A biaxial molecular magnet of spin 17/2 in a field along its hard axis: bounds from sums of squares

A giant spin has the anisotropy D S_z² + E′(S_x² − S_y²), with D = 1 and E′ = 0.2, so that y is its easy axis and z its hard one. The Zeeman field is (0, 0, 1.5). On the 18 states of S = 17/2, with [S_x, S_y] = iS_z,
H = 0.2 S_x² − 0.2 S_y² + S_z² − 1.5 S_z.
Bound the lowest eigenvalue E.

Bounds are rounded outwards (lower ones down, upper ones up). Gaps and percentages come from the printed numbers, unless stated otherwise.

A coherent state along the unit vector n has ⟨S_x²⟩ = 68 n_x² + 4.25, so ⟨H⟩ = 13.6 n_x² − 13.6 n_y² + 68 n_z² − 12.75 n_z + 4.25. At n = (0, √0.9936, 0.08), E ≤ −9.847. At the unrounded minimum the curvatures of ⟨H⟩/S are 6.4000 and 19.083, so harmonic fluctuations would lower its −9.8480 by (√19.083 − √6.4000)²/4, to −10.6931 (uncertified). With m the projection on the unrounded best n, the states m = 15/2 and 13/2 lie 12.7 and 23.9 above m = 17/2, and |⟨17/2|H|13/2⟩| ≈ 4.62. Mixing m ≥ 13/2 gives E ≤ −10.7113, m ≥ 9/2 gives E ≤ −10.7977 and m ≥ 1/2 gives E ≤ −10.8073.

Berezin–Lieb. H is an integral over coherent-state projectors, which resolve the identity, of a function found by S_x → 9.5 n_x and S_x² → 9.5·10 n_x² − 4.75. So E is at least that function's minimum on the sphere. The function is 19 n_x² − 19 n_y² + 95 n_z² − 14.25 n_z − 4.75. Adding 19 (n² − 1) and completing squares, E ≥ −4.75 − 19 − 7.125²/114 ≥ −24.196.

Real squares. Adding 0.2 times the Casimir S_x² + S_y² + S_z² = 80.75 gives H + 16.15 = 0.4 S_x² + 1.2 S_z² − 1.5 S_z. Completing each square, E ≥ −16.15 − 0.75²/1.2 ≥ −16.619. Equality would need the sharp values S_x = 0 and S_z = 0.625, against ΔS_x ΔS_y ≥ |⟨S_z⟩|/2 = 0.3125. Complex squares A†A, with A linear in the spin, could also use the commutators, but here the best of them give only −16.619.

Diagonalization gives E ≤ −10.80779, which is about 0.960 below the best coherent state's −9.8480. Gaps are shares of that 0.960. The harmonic estimate is too high by 12%. The best sums of squares of polynomials of degree d in the spin give these bounds, beside the (uncertified) moments of their dual solutions. Each row has its own certificate, which isn't printed.
d | operators | E ≥ | gap | ⟨S_x²⟩ | ⟨S_y²⟩ | ⟨S_z²⟩ | ⟨S_z⟩ | time
1 | 4 | −16.61827 | 605% | 0.001 | 80.36 | 0.39 | 0.62 | 20 ms
2 | 9 | −10.93105 | 13% | 7.97 | 70.28 | 2.49 | 0.64 | 40 ms
3 | 16 | −10.81198 | 0.44% | 7.60 | 70.43 | 2.72 | 0.65 | 0.1 s
4 | 25 | −10.80837 | 0.060% | 7.57 | 70.45 | 2.74 | 0.65 | 0.4 s
exact | – | −10.80780 | – | 7.56 | 70.45 | 2.74 | 0.65 | –

For other spins, with the linear terms multiplied by S/8.5, the energy, that scale and each method's gap are below. The row S = 17/2 uses the figures above, and the others unrounded ones.
S | E ≤ | scale | Berezin–Lieb | real squares | d = 1 | d = 2
2 | −0.120 | 0.485 | 721% | 228% | 228% | 4.8%
4 | −1.440 | 0.522 | 1275% | 510% | 510% | 24%
17/2 | −10.807 | 0.960 | 1395% | 605% | 605% | 13%
17 | −51.386 | 1.85 | 1404% | 630% | 630% | 6.1%
34 | −222.063 | 3.65 | 1406% | 642% | 642% | 3.0%